Testing the largest local energy for a quartic potential in two dimensions

(a) A particle in two dimensions has H = −∇² + V with V = r⁴/2 (ħ²/2m = 1). E₀ is its lowest energy. The ground state has no node, so work among radial states. Here ∇²ψ = ψ″ + ψ′/r, with weight r. Let φ > 0 have −φ′/φ = W, where W = −3r². Prove or refute the claim E₀ ≤ sup Hφ/φ.
(b) A particle in two dimensions has H = −∇² + V with V = r⁴/2 (ħ²/2m = 1). E₀ is its lowest energy with angular momentum ℓ = 1. Writing ψ = re^(iθ)f(r) makes f a radial function in 4 dimensions, with ∇²f = f″ + 3f′/r and weight r³. Let φ > 0 stand for f and have −φ′/φ = W, where W = r − 3r²/2. Prove or refute the claim E₀ ≤ sup Hφ/φ.
(c) A particle in two dimensions has H = −∇² + V with V = r⁴/2 (ħ²/2m = 1). E₀ is its lowest energy with angular momentum ℓ = 3. Writing ψ = r³e^(3iθ)f(r) makes f a radial function in 8 dimensions, with ∇²f = f″ + 7f′/r and weight r⁷. Let φ > 0 stand for f and have −φ′/φ = W, where W = r − 3r²/2. Prove or refute the claim E₀ ≤ sup Hφ/φ.

Bounds are rounded outwards (lower ones down, upper ones up). Gaps and percentages come from the rounded numbers as printed.

(a) The local energy is U = Hφ/φ = V + div W − W², where div W = W′ + W/r. Here
  div W = −9r and W² = 9r⁴
  U = −17r⁴/2 − 9r
  −U = 17r⁴/2 + 9r ≥ 0
so sup U ≤ 0. That would bound E₀ if φ were a trial state, but it is not normalizable.

The other half of Barta's inequality, E₀ ≥ inf U, holds for any other W too, and needs no decay. With W = ar, U = r⁴/2 − a²r² + 2a, and inf U is largest near a = 1.00. For W = r,
  div W = 2 and W² = r²
  U = r⁴/2 − r² + 2
  U − 3/2 = r⁴/2 − r² + 1/2 = (1/2)(r² − 1)² ≥ 0
so E₀ ≥ 3/2 = 1.5. That exceeds 0, so the claim is false.

Upper bound. The state ψ = e^(−ar²/2) has ⟨rⁿ⁺²⟩/⟨rⁿ⟩ = (n + 2)/(2a), and kinetic energy a. So ⟨H⟩ = a + 1/a², which has a minimum near a = 1.26, and a = 4/3 gives E₀ ≤ 4/3 + 9/16 = 91/48 < 1.896.

So 1.500 ≤ E₀ ≤ 1.896, a gap of 21% of the zero-point energy. Numerically (uncertified) E₀ ≈ 1.8611. On the same scale the lower bound misses it by 19%, and the upper by 1.9%.

(b) The local energy is U = Hφ/φ = V + div W − W², where div W = W′ + 3W/r. Here
  div W = 4 − 15r/2 and W² = 9r⁴/4 − 3r³ + r²
  U = −7r⁴/4 + 3r³ − r² − 15r/2 + 4
  4 − U = 7r⁴/4 − 3r³ + r² + 15r/2 = (7/4)r²(r − 2)² + 4r(r − 3/4)² + 21r/4 ≥ 0
so sup U ≤ 4. That would bound E₀ if φ were a trial state, but it is not normalizable.

With W = kr² + br + a, U = (1/2 − k²)r⁴ − 2bkr³ − (2ak + b²)r² + (5k − 2ab)r + 4b − a² + 3a/r, and inf U is largest near a = 0.195, b = 0.544 and k = 0.516. For W = r²/2 + 9r/16 + 3/16,
  div W = 5r/2 + 9/4 + 9/(16r) and W² = r⁴/4 + 9r³/16 + 129r²/256 + 27r/128 + 9/256
  U = r⁴/4 − 9r³/16 − 129r²/256 + 293r/128 + 567/256 + 9/(16r)
  r(U − 8679/2048) = r⁵/4 − 9r⁴/16 − 129r³/256 + 293r²/128 − 4143r/2048 + 9/16 = (r − 3/4)²[(1/4)r(r − 3/2)² + (9/16)(r − 4/3)² + r/128] + r³/256 ≥ 0
so E₀ ≥ 8679/2048 > 4.237. That exceeds 4, so the claim is false.

Upper bound. The state f = e^(−ar²/2) has ⟨rⁿ⁺²⟩/⟨rⁿ⟩ = (n + 4)/(2a), and kinetic energy 2a. So ⟨H⟩ = 2a + 3/a², which has a minimum near a = 1.44, and a = 3/2 gives E₀ ≤ 3 + 4/3 = 13/3 < 4.334.

So 4.237 ≤ E₀ ≤ 4.334, a gap of 2.3% of the height above the bottom of the well. Numerically (uncertified) E₀ ≈ 4.2814. On the same scale the lower bound misses it by 1.0%, and the upper by 1.2%.

(c) The local energy is U = Hφ/φ = V + div W − W², where div W = W′ + 7W/r. Here
  div W = 8 − 27r/2 and W² = 9r⁴/4 − 3r³ + r²
  U = −7r⁴/4 + 3r³ − r² − 27r/2 + 8
  8 − U = 7r⁴/4 − 3r³ + r² + 27r/2 = r(r − 5/2)²(7r/4 + 54/25) + 359r³/100 + 69r²/80 ≥ 0
so sup U ≤ 8. That would bound E₀ if φ were a trial state, but it is not normalizable.

With W = ar, U = r⁴/2 − a²r² + 8a, and inf U is largest near a = 1.59. For W = 3r/2,
  div W = 12 and W² = 9r²/4
  U = r⁴/2 − 9r²/4 + 12
  U − 303/32 = r⁴/2 − 9r²/4 + 81/32 = (1/2)(r² − 9/4)² ≥ 0
so E₀ ≥ 303/32 > 9.46. That exceeds 8, so the claim is false.

Upper bound. The state f = e^(−ar²/2) has ⟨rⁿ⁺²⟩/⟨rⁿ⟩ = (n + 8)/(2a), and kinetic energy 4a. So ⟨H⟩ = 4a + 10/a², which has a minimum near a = 1.71, and a = 5/3 gives E₀ ≤ 20/3 + 18/5 = 154/15 < 10.27.

So 9.46 ≤ E₀ ≤ 10.27, a gap of 7.9% of the height above the bottom of the well. Numerically (uncertified) E₀ ≈ 10.194. On the same scale the lower bound misses it by 7.2%, and the upper by 0.75%.